Anticommuting sets for an Ising–XXZ model on a tree of six sites

Each site has a spin ½ with Pauli matrices X, Y, Z, and a string is a product of these. Enclose the lowest eigenvalue E₀ of
  (a) H = 3Z₁Z₂ + 3Z₂Z₃ + 3Z₃Z₄ + 3Z₃Z₅ + 3Z₃Z₆ + 2X₃X₄ + 2Y₃Y₄ + 2X₁X₂ + 2Y₁Y₂
  (b) H = Z₁Z₂ + 4Z₂Z₃ + Z₃Z₄ + Z₃Z₅ + Z₃Z₆ + 2X₃X₄ + 2Y₃Y₄ + X₁X₂ + Y₁Y₂
  (c) H = −Z₁Z₂ + Z₂Z₃ + Z₃Z₄ + Z₃Z₅ + Z₃Z₆ + X₂X₃ + Y₂Y₃

Bounds are rounded outwards (lower ones down, upper ones up). Percentages come from the rounded numbers as printed.

(a) Giving each term its own lowest eigenvalue, E₀ ≥ −23. These terms anticommute:
  Z₂Z₃ with X₃X₄, Y₃Y₄, X₁X₂, Y₁Y₂
  Z₃Z₅ with X₃X₄, Y₃Y₄
  Z₃Z₆ with X₃X₄, Y₃Y₄
A sum Σ aP of mutually anticommuting strings squares to Σ a², so it is at least −√(Σ a²). Splitting the terms into such groups,
  2Y₁Y₂ + 3Z₂Z₃ ≥ −√(4 + 9) = −√13
  2X₃X₄ + 3Z₃Z₅ ≥ −√(4 + 9) = −√13
  2Y₃Y₄ + 3Z₃Z₆ ≥ −√(4 + 9) = −√13
  2X₁X₂ + 3Z₁Z₂ + 3Z₃Z₄ ≥ −8 (term by term)
and E₀ ≥ −8 − 3√13 ≥ −18.8167.

Putting a = ⟨P⟩ gives Σ⟨P⟩² ≤ 1 on any such set. These inequalities can be added with weights, even where the sets overlap. The weighted sets
  5 × {Z₁Z₂}
  4 × {Z₂Z₃, X₁X₂}
  4 × {Z₂Z₃, Y₁Y₂}
  5 × {Z₃Z₄}
  6 × {Z₃Z₅, Y₃Y₄}
  6 × {Z₃Z₆, X₃X₄}
add up to 5⟨Z₁Z₂⟩² + 8⟨Z₂Z₃⟩² + 5⟨Z₃Z₄⟩² + 6⟨Z₃Z₅⟩² + 6⟨Z₃Z₆⟩² + 6⟨X₃X₄⟩² + 6⟨Y₃Y₄⟩² + 4⟨X₁X₂⟩² + 4⟨Y₁Y₂⟩² ≤ 30. By Cauchy–Schwarz, with each squared coupling divided by its coefficient in that sum,
  ⟨H⟩² ≤ 30·(9/5 + 9/8 + 9/5 + 9/6 + 9/6 + 4/6 + 4/6 + 4/4 + 4/4) = 1327/4,
so E₀ ≥ −√1327/2 ≥ −18.2141.

For an upper bound, take these blocks side by side (unnormalized, with Z = 1 on ↑):
  2|↑↓⟩ − |↓↑⟩ on sites 1 and 2, with ⟨Z₂⟩ = −3/5, ⟨X₁X₂⟩ = ⟨Y₁Y₂⟩ = −4/5, ⟨Z₁Z₂⟩ = −1
  4|↑↓↓⟩ − |↓↑↓⟩ on sites 3, 4 and 6, with ⟨Z₃⟩ = 15/17, ⟨X₃X₄⟩ = ⟨Y₃Y₄⟩ = −8/17, ⟨Z₃Z₄⟩ = −1, ⟨Z₃Z₆⟩ = −15/17
  |↓⟩ on site 5, with ⟨Z₅⟩ = −1
A term's mean is the product of its parts' means in the blocks. This gives ⟨H⟩ = 3·(−1) + 3·(−3/5)·(15/17) + 3·(−1) + 3·(15/17)·(−1) + 3·(−15/17) + 2·(−8/17) + 2·(−8/17) + 2·(−4/5) + 2·(−4/5) = −1527/85 ≤ −17.9647.

Hence −18.2141 ≤ E₀ ≤ −17.9647, a gap of 1.4% of the trial energy's depth below the spectrum's mean (at 0). Numerically (uncertified) E₀ ≈ −18.0416, so the lower bound has 69% of the slack.

(b) Term by term, E₀ ≥ −14. Grouping the terms,
  X₁X₂ + 4Z₂Z₃ ≥ −√(1 + 16) = −√17
  2X₃X₄ + Z₃Z₆ ≥ −√(4 + 1) = −√5
  2Y₃Y₄ + Z₃Z₅ ≥ −√(4 + 1) = −√5
  Z₁Z₂ + Y₁Y₂ + Z₃Z₄ ≥ −3 (term by term)
and E₀ ≥ −3 − 2√5 − √17 ≥ −11.5953.

The weighted sets
  2 × {Z₁Z₂}
  3 × {Z₂Z₃, X₁X₂}
  3 × {Z₂Z₃, Y₁Y₂}
  6 × {Z₂Z₃, X₃X₄}
  2 × {Z₃Z₄}
  3 × {Z₃Z₅, Y₃Y₄}
  3 × {Z₃Z₆, Y₃Y₄}
add up to 2⟨Z₁Z₂⟩² + 12⟨Z₂Z₃⟩² + 2⟨Z₃Z₄⟩² + 3⟨Z₃Z₅⟩² + 3⟨Z₃Z₆⟩² + 6⟨X₃X₄⟩² + 6⟨Y₃Y₄⟩² + 3⟨X₁X₂⟩² + 3⟨Y₁Y₂⟩² ≤ 22. By Cauchy–Schwarz,
  ⟨H⟩² ≤ 22·(1/2 + 16/12 + 1/2 + 1/3 + 1/3 + 4/6 + 4/6 + 1/3 + 1/3) = 110,
so E₀ ≥ −√110 ≥ −10.4881.

For an upper bound, take these blocks side by side:
  |↑↓⟩ − 4|↓↑⟩ on sites 1 and 2, with ⟨Z₂⟩ = 15/17, ⟨X₁X₂⟩ = ⟨Y₁Y₂⟩ = −8/17, ⟨Z₁Z₂⟩ = −1
  |↑↓⟩ − 3|↓↑⟩ on sites 3 and 4, with ⟨Z₃⟩ = −4/5, ⟨X₃X₄⟩ = ⟨Y₃Y₄⟩ = −3/5, ⟨Z₃Z₄⟩ = −1
  |↑⟩ on site 5, with ⟨Z₅⟩ = 1
  |↑⟩ on site 6, with ⟨Z₆⟩ = 1
This gives ⟨H⟩ = −1 + 4·(15/17)·(−4/5) − 1 − 4/5 − 4/5 + 2·(−3/5) + 2·(−3/5) − 8/17 − 8/17 = −166/17 ≤ −9.7647.

Hence −10.4881 ≤ E₀ ≤ −9.7647, a gap of 7.4% of the trial energy's depth below the spectrum's mean (at 0). Numerically E₀ ≈ −10.0000, so the lower bound has 67% of the slack.

(c) Term by term, E₀ ≥ −7. These terms anticommute:
  Z₁Z₂ with X₂X₃, Y₂Y₃
  Z₃Z₄ with X₂X₃, Y₂Y₃
  Z₃Z₅ with X₂X₃, Y₂Y₃
  Z₃Z₆ with X₂X₃, Y₂Y₃
Grouping the terms,
  X₂X₃ + Z₃Z₄ ≥ −√(1 + 1) = −√2
  Y₂Y₃ + Z₃Z₅ ≥ −√(1 + 1) = −√2
  −Z₁Z₂ + Z₂Z₃ + Z₃Z₆ ≥ −3 (term by term)
and E₀ ≥ −3 − 2√2 ≥ −5.8285.

The weighted sets
  1 × {Z₁Z₂, X₂X₃}
  1 × {Z₂Z₃}
  1 × {Z₃Z₄, Y₂Y₃}
  1 × {Z₃Z₅, Y₂Y₃}
  1 × {Z₃Z₆, X₂X₃}
add up to ⟨Z₁Z₂⟩² + ⟨Z₂Z₃⟩² + ⟨Z₃Z₄⟩² + ⟨Z₃Z₅⟩² + ⟨Z₃Z₆⟩² + 2⟨X₂X₃⟩² + 2⟨Y₂Y₃⟩² ≤ 5. By Cauchy–Schwarz,
  ⟨H⟩² ≤ 5·(1 + 1 + 1 + 1 + 1 + 1/2 + 1/2) = 30,
so E₀ ≥ −√30 ≥ −5.4773.

For an upper bound, take these blocks side by side:
  |↑⟩ on site 1, with ⟨Z₁⟩ = 1
  4|↑↓↑⟩ − |↓↑↑⟩ on sites 2, 3 and 4, with ⟨Z₂⟩ = 15/17, ⟨Z₃⟩ = ⟨Z₃Z₄⟩ = −15/17, ⟨X₂X₃⟩ = ⟨Y₂Y₃⟩ = −8/17, ⟨Z₂Z₃⟩ = −1
  |↑⟩ on site 5, with ⟨Z₅⟩ = 1
  |↑⟩ on site 6, with ⟨Z₆⟩ = 1
This gives ⟨H⟩ = −15/17 − 1 − 15/17 − 15/17 − 15/17 − 8/17 − 8/17 = −93/17 ≤ −5.4705.

Hence −5.4773 ≤ E₀ ≤ −5.4705, a gap of 0.12% of the trial energy's depth below the spectrum's mean (at 0). Numerically E₀ ≈ −5.47214, so the lower bound has 76% of the slack.